One electron on the bare nuclei of C₃H₆O₃ (SMILES COC(=O)CO)

The 12 nuclei of C₃H₆O₃ are fixed by this idealized Z-matrix, in bohr and degrees:
C1
O2 C1 2.7
C3 O2 2.55 C1 114
O4 C3 2.3 O2 126 C1 0
C5 C3 2.9 O2 111 C1 180
O6 C5 2.7 C3 113 O2 175
H7 C1 2.05 O2 111 C3 60
H8 C1 2.05 O2 108 C3 180
H9 C1 2.05 O2 110 C3 −60
H10 C5 2.05 C3 109 O2 55
H11 C5 2.05 C3 109 O2 −65
H12 O6 1.85 C5 107 C3 25
One nonrelativistic electron in ℝ³ has H = −½Δ − Σ Zᵢ/rᵢ in atomic units. We enclose the deepest levels of this ion, C₃H₆O₃⁴⁷⁺.

Bounds are rounded outwards (lower ones down, upper ones up). Percentages come from the printed numbers.

Near a nucleus Z, the other 11 attract by Φ + U₁ + U₂ + …, where the multipole Uₗ has the angular mean square (Mₗrˡ)²/(2l+1), so M₁ is the field. Its 1s level should be near e = −Z²/2 − Φ. Distances are shown rounded, but all sums use them unrounded.
C1: Φ = 8/2.7 + 6/4.40 + 8/5.04 + 6/6.98 + 8/9.07 + 3×1/2.05 + 1/7.49 + 1/7.58 + 1/8.84 ≈ 9.497, so e ≈ −27.497. The fields, 1.1 from O2, 0.32 from O4, 0.31 from C3, 0.24 from H7 and 7 more, combine to M₁ = 1.62; M₂ = 0.376 and M₃ = 0.246.
O2: Φ = 6/2.7 + 6/2.55 + 8/4.32 + 6/4.50 + 8/6.88 + 1/3.93 + 1/3.86 + 1/3.91 + 1/4.92 + 1/5.06 + 1/7.05 ≈ 10.235, so e ≈ −42.235. The fields, 0.92 from C3, 0.82 from C1, 0.43 from O4, 0.30 from C5 and 7 more, combine to M₁ = 1.57; M₂ = 0.547 and M₃ = 0.225.
C3: Φ = 6/4.40 + 8/2.55 + 8/2.3 + 6/2.9 + 8/4.67 + 1/4.96 + 1/6.12 + 1/4.93 + 2×1/4.06 + 1/4.56 ≈ 13.039, so e ≈ −31.039. The fields, 1.5 from O4, 1.2 from O2, 0.71 from C5, 0.37 from O6 and 7 more, combine to M₁ = 0.461; M₂ = 0.835 and M₃ = 0.447.
O4: Φ = 6/5.04 + 8/4.32 + 6/2.3 + 6/4.58 + 8/5.24 + 1/5.01 + 1/7.05 + 1/4.99 + 1/5.92 + 1/5.82 + 1/4.33 ≈ 9.601, so e ≈ −41.601. The fields, 1.1 from C3, 0.43 from O2, 0.29 from O6, 0.29 from C5 and 7 more, combine to M₁ = 2.09; M₂ = 0.585 and M₃ = 0.219.
C5: Φ = 6/6.98 + 8/4.50 + 6/2.9 + 8/4.58 + 8/2.7 + 1/7.65 + 1/8.36 + 1/7.62 + 2×1/2.05 + 1/3.69 ≈ 11.046, so e ≈ −29.046. The fields, 1.1 from O6, 0.71 from C3, 0.40 from O2, 0.38 from O4 and 7 more, combine to M₁ = 1.23; M₂ = 0.382 and M₃ = 0.277.
O6: Φ = 6/9.07 + 8/6.88 + 6/4.67 + 8/5.24 + 6/2.7 + 1/9.40 + 1/10.7 + 1/9.45 + 2×1/3.86 + 1/1.85 ≈ 8.222, so e ≈ −40.222. The fields, 0.82 from C5, 0.29 from H12, 0.29 from O4, 0.27 from C3 and 7 more, combine to M₁ = 1.65; M₂ = 0.359 and M₃ = 0.165.

Cutting space into disjoint balls and their exterior, with Neumann conditions, lowers every level. For a nucleus alone in a ball of radius d, the slopes of hydrogen's regular s and p solutions at Zd give floors, in units of Z²: O (d = 0.7) has its first two levels above −0.503×64 and −0.181×64; C (d = 0.8) has its first two levels above −0.509×36 and −0.193×36; H (d = 0.5) has no level under −3.056. In C3's ball the others attract by at most Σ Z/(distance − 0.8) ≈ 6/3.60 + 8/1.75 + 8/1.5 + 6/2.1 + 8/3.87 + 1/4.16 + 1/5.32 + 1/4.13 + 2×1/3.26 + 1/3.76, which rounds up to 18.1. The exterior's potential is harmonic, so it is lowest on some ball's surface. For each ball, here are that attraction, the floors under its first two levels, and the floor under the potential on its surface.
ball | others | first | second | surface
C1 | 12.6 | −31.0 | −19.6 | −20.1
O2 | 12.9 | −45.1 | −24.5 | −24.4
C3 | 18.1 | −36.5 | −25.1 | −25.6
O4 | 12.0 | −44.2 | −23.6 | −23.5
C5 | 14.7 | −33.1 | −21.7 | −22.2
O6 | 10.2 | −42.4 | −21.8 | −21.7
H12 (the worst H) | 14.1 | −17.2 | – | −16.1
So at most 6 levels lie under ρ = −25.6, set by C3's surface, and the ground energy is at least −45.1, against −1152 for the united atom.

With that count, Temple's lower bound lies about σ²/(−25.6 − e) under the energy of a trial function with variance σ². A plain 1s has σ² ≈ M₁²/Z² + 9M₂²/2Z⁴ + 45M₃²/Z⁶. The factor 1 + Σ Uₗ(1/(lZ²) + r/((l+1)Z)), over l ≤ L, cancels those multipoles and gains about 9M₁²/4Z⁴ + 15M₂²/2Z⁶ + 525M₃²/8Z⁸.
C1: σ² ≈ 1.62²/36 + 0.376²/288 + 0.246²/1037 ≈ 0.073, and with every remainder bounded it is at most 0.074, costing 0.074/1.90 = 0.039. Polarizing gains 0.0046 + 2.3×10⁻⁵ + 2.4×10⁻⁶, and leaves σ² ≤ 0.0012, 0.00030, 0.00022 for L = 1, 2, 3.
O2: σ² ≈ 1.57²/64 + 0.547²/910 + 0.225²/5825 ≈ 0.039, and with every remainder bounded it is at most 0.039, costing 0.039/16.6 = 0.0023. Polarizing gains 0.0014 + 8.6×10⁻⁶ + 2.0×10⁻⁷, and leaves σ² ≤ 0.00038, 2.6×10⁻⁵, 1.5×10⁻⁵ for L = 1, 2, 3.
C3: σ² ≈ 0.461²/36 + 0.835²/288 + 0.447²/1037 ≈ 0.0085, and with every remainder bounded it is at most 0.0088, costing 0.0088/5.44 = 0.0016. Polarizing gains 0.00037 + 0.00011 + 7.8×10⁻⁶, and leaves σ² ≤ 0.0028, 0.00028, 3.5×10⁻⁵ for L = 1, 2, 3.
O4: σ² ≈ 2.09²/64 + 0.585²/910 + 0.219²/5825 ≈ 0.069, and with every remainder bounded it is at most 0.069, costing 0.069/16.0 = 0.0043. Polarizing gains 0.0024 + 9.8×10⁻⁶ + 1.9×10⁻⁷, and leaves σ² ≤ 0.00060, 5.9×10⁻⁵, 4.7×10⁻⁵ for L = 1, 2, 3.
C5: σ² ≈ 1.23²/36 + 0.382²/288 + 0.277²/1037 ≈ 0.043, and with every remainder bounded it is at most 0.043, costing 0.043/3.45 = 0.012. Polarizing gains 0.0026 + 2.3×10⁻⁵ + 3.0×10⁻⁶, and leaves σ² ≤ 0.00070, 0.00018, 7.6×10⁻⁵ for L = 1, 2, 3.
O6: σ² ≈ 1.65²/64 + 0.359²/910 + 0.165²/5825 ≈ 0.043, and with every remainder bounded it is at most 0.043, costing 0.043/14.6 = 0.0029. Polarizing gains 0.0015 + 3.7×10⁻⁶ + 1.1×10⁻⁷, and leaves σ² ≤ 0.00022, 2.4×10⁻⁵, 1.8×10⁻⁵ for L = 1, 2, 3.

Lehmann's method treats the 6 functions together: if (H−λ)(H−ρ) is negative on the span of m of them, m levels lie between λ and ρ. Terms between sites are bounded by Cauchy–Schwarz. This and Ritz's upper bounds take 0.8 s of interval arithmetic. The table has each level's enclosure without polarization, its widths before rounding as L grows, and the best enclosure.
level | near | L=0 | widths at L=1, 2, 3 | best | width/Φ
1 | O2 | [−42.2373, −42.2349] | 2×10⁻⁵, 1×10⁻⁶, 8×10⁻⁷ | [−42.2362903, −42.2362894] | 9×10⁻⁶%
2 | O4 | [−41.6057, −41.6013] | 4×10⁻⁵, 3×10⁻⁶, 3×10⁻⁶ | [−41.603729, −41.603725] | 4×10⁻⁵%
3 | O6 | [−40.2249, −40.2218] | 1×10⁻⁵, 1×10⁻⁶, 1×10⁻⁶ | [−40.223372, −40.223370] | 2×10⁻⁵%
4 | C3 | [−31.0407, −31.0389] | 0.0005, 5×10⁻⁵, 8×10⁻⁶ | [−31.039496, −31.039487] | 7×10⁻⁵%
5 | C5 | [−29.059, −29.045] | 0.0002, 5×10⁻⁵, 2×10⁻⁵ | [−29.04868, −29.04864] | 0.0004%
6 | C1 | [−27.537, −27.497] | 0.0006, 0.0001, 0.0001 | [−27.5020, −27.5018] | 0.002%

The O levels spread over at least 2.01, from O2 up to O6. The C levels spread over at least 3.53, from C3 up to C1. To more digits C1's e is in [−27.4972974, −27.4972973], so level 6 lies between 0.00450 and 0.00471 below it. The balls' −45.1 was 6.8% too low.